A lower bound from overlapping impurity models for a C₁₂H₁₂ non-Kekulé diradical with one pentagon in the Hubbard model

The molecule is C₁₂H₁₂, with the SMILES [CH2]C(=C)C([CH2])=CC=C1C=CC=C1. Its 12 carbons, numbered in that order, have one π orbital each, and the 12 bonds are 1–2–3, 4–5, 6–7–…–12, 2–4, 4–6 and 8–12. The Hamiltonian is H = −t Σ hᵢⱼ + U Σ nᵢ↑nᵢ↓, where hᵢⱼ = Σσ (c†ᵢσ cⱼσ + h.c.) hops along a bond. Here t = 1 and U = 1, so energies are in units of t.

We bound E₀, the lowest energy of this finite lattice model with 12 π electrons, by writing H as small impurity models plus free electrons.

Bounds are rounded outwards (lower ones down, upper ones up). Gaps and their percentages come from the printed numbers.

The Hückel levels are −2.201, −2, −1.312, −0.872, −0.618, −0.307, 0, 0.578, 1.136, 1.618, 1.856 and 2.123, so 12 free electrons close a shell below a gap of 0.307. The best determinant found, which breaks spin symmetry with |n↑ − n↓| up to 0.57, gives −11.485 and a Lanczos vector of spin 0 over 853,776 determinants gives E₀ ≤ −11.674. The difference, 0.189, serves as the correlation energy.

Let P be the spin-summed density matrix of free electrons at a temperature τ. For τ = 0.1, the best of seven tried for single atoms, the chemical potential is −0.15 and the occupations, each rounded from its full value, are over 1.99 (×4), 1.98, 1.65, 0.36 and under 0.01 (×5). In P, atom i is tied to just one other orbital, its bath fᵢ ∝ Σ Pᵢⱼcⱼ over j ≠ i. Since n↑n↓ = 0.5(n − 1)² + 0.5(n − 1), we take from H, for each atom, the two-orbital piece 0.5(nᵢ − 1)² − vΣσ(c†ᵢσfᵢσ + h.c.) + a(nᵢ − 1) + b(Σσ f†ᵢσfᵢσ − 1), with fᵢ normalized. What remains has no interaction, and the lowest energies of all the parts add up to a lower bound, although the fᵢ overlap. A piece's lowest energy is taken over all electron numbers. Below, fᵢ is row i of 100P, rounded and without its smallest entries, for the first of the equivalent atoms; v, a and b are tuned; and the slack is the piece's mean in the symmetry-averaged trial state less its bound.

atoms | fᵢ ∝ | v | a | b | energy ≥ | slack
1, 3 | 66c₂ + 31c₃ − 22c₅ − 9c₆ + 4c₈ | 0.17 | 0.11 | −0.16 | −0.1959 | 0.046
2 | 66c₁ + 66c₃ + 35c₄ − 6c₇ | 0.66 | 0.74 | 0.59 | −1.0993 | 0.024
4 | 79c₅ + 48c₆ + 35c₂ − 10c₈ + 5c₁₀ + 5c₁₁ + 3c₇ | 0.38 | 0.28 | 0.25 | −0.5504 | 0.027
5 | 79c₄ − 31c₇ − 22c₁ − 22c₃ + 11c₉ + 11c₁₂ − 6c₁₀ − 6c₁₁ + 4c₈ | 0.15 | 0.17 | 0.09 | −0.1424 | 0.050
6 | 75c₇ + 48c₄ − 17c₉ − 17c₁₂ − 9c₁ − 9c₃ + 9c₁₀ + 9c₁₁ − 6c₈ | 0.24 | 0.19 | 0.2 | −0.2952 | 0.051
7 | 75c₆ + 50c₈ − 31c₅ − 13c₁₀ − 13c₁₁ − 6c₂ + 5c₉ + 5c₁₂ + 3c₄ | 0.23 | 0.14 | 0.07 | −0.2753 | 0.054
8 | 54c₉ + 54c₁₂ + 50c₇ − 17c₁₀ − 17c₁₁ − 10c₄ − 6c₆ + 4c₁ + 4c₃ + 4c₅ | 0.45 | 0.32 | 0.46 | −0.6922 | 0.032
9, 12 | 70c₁₀ + 54c₈ − 27c₁₂ − 19c₁₁ − 17c₆ + 11c₅ + 5c₇ | 0.29 | −0.07 | 0.1 | −0.3916 | 0.035
10, 11 | 70c₉ + 59c₁₁ − 19c₁₂ − 17c₈ − 13c₇ + 9c₆ − 6c₅ + 5c₄ | 0.5 | 0.33 | 0.53 | −0.7927 | 0.017

The 12 pieces add up to at least −5.8152. H's one-body matrix less theirs has eigenvalues e = −1.9591, −1.7614, −1.0542, −0.5726, −0.2261, −0.2252, −0.2227, −0.2212, −0.2200, −0.0275, 0.4089 and 0.9011, and the remainder is Σ e(n − 1) over those orbitals. With 12 electrons Σ e(n − 1) is at least −6.418, so E₀ ≥ −6.418 − 5.8152 = −12.2332. The 12 pieces' slacks add up to 0.434, which is 78% of the 0.5592 between this and the upper bound. The pieces take so much hopping that the gap at the Fermi level shrinks from 0.307 to almost nothing in the remainder.

With P unrounded, τ sets how far the baths reach. A piece can also be a bond with its baths (orthogonalized to it and each other), any one-body terms and tuned shares of U. Each bound is found and verified in about 0.2 s for atoms and 0.8 s for bonds, and gaps are shares of the correlation energy.

τ | neighbours' share of Σ Pᵢⱼ², i ≠ j | E₀ ≥ from 12 atoms | gap | E₀ ≥ from 12 bonds | gap
0.1 | 87% | −12.197 | 277% | −11.857 | 97%
0.2 | 91% | −12.298 | 330% | −11.877 | 107%
0.3 | 93% | −12.326 | 345% | −11.889 | 114%
0.5 | 97% | −12.439 | 405% | −11.928 | 134%
0.7 | 98% | −12.549 | 463% | −11.959 | 151%
1 | 99% | −12.649 | 516% | −11.987 | 166%
2 | 99.9% | −12.745 | 567% | −12.018 | 182%

At τ = 0.1, the 15 connected triples with their baths (up to six orbitals, 27 s) give E₀ ≥ −11.739, a gap of 34%. Without baths, the bounds and gaps are −14.155 (1313%) for atoms, −13.408 (917%) for bonds, −12.664 (524%) for triples and −12.050 (199%) for connected sets of four. At best, −11.739 ≤ E₀ ≤ −11.674. At other U, the best of those temperatures give:

U | best determinant | E₀ ≤ | τ | E₀ ≥ from atoms | gap | τ | E₀ ≥ from bonds | gap
0.5 | −13.041 | −13.093 | 0.1 | −13.277 | 354% | 0.1 | −13.131 | 73%
2 | −8.800 | −9.505 | 0.2 | −10.702 | 170% | 0.5 | −9.944 | 62%
4 | −5.210 | −6.501 | 0.7 | −8.417 | 148% | 1 | −7.195 | 54%
8 | −2.714 | −3.719 | 2 | −5.428 | 170% | 2 | −4.250 | 53%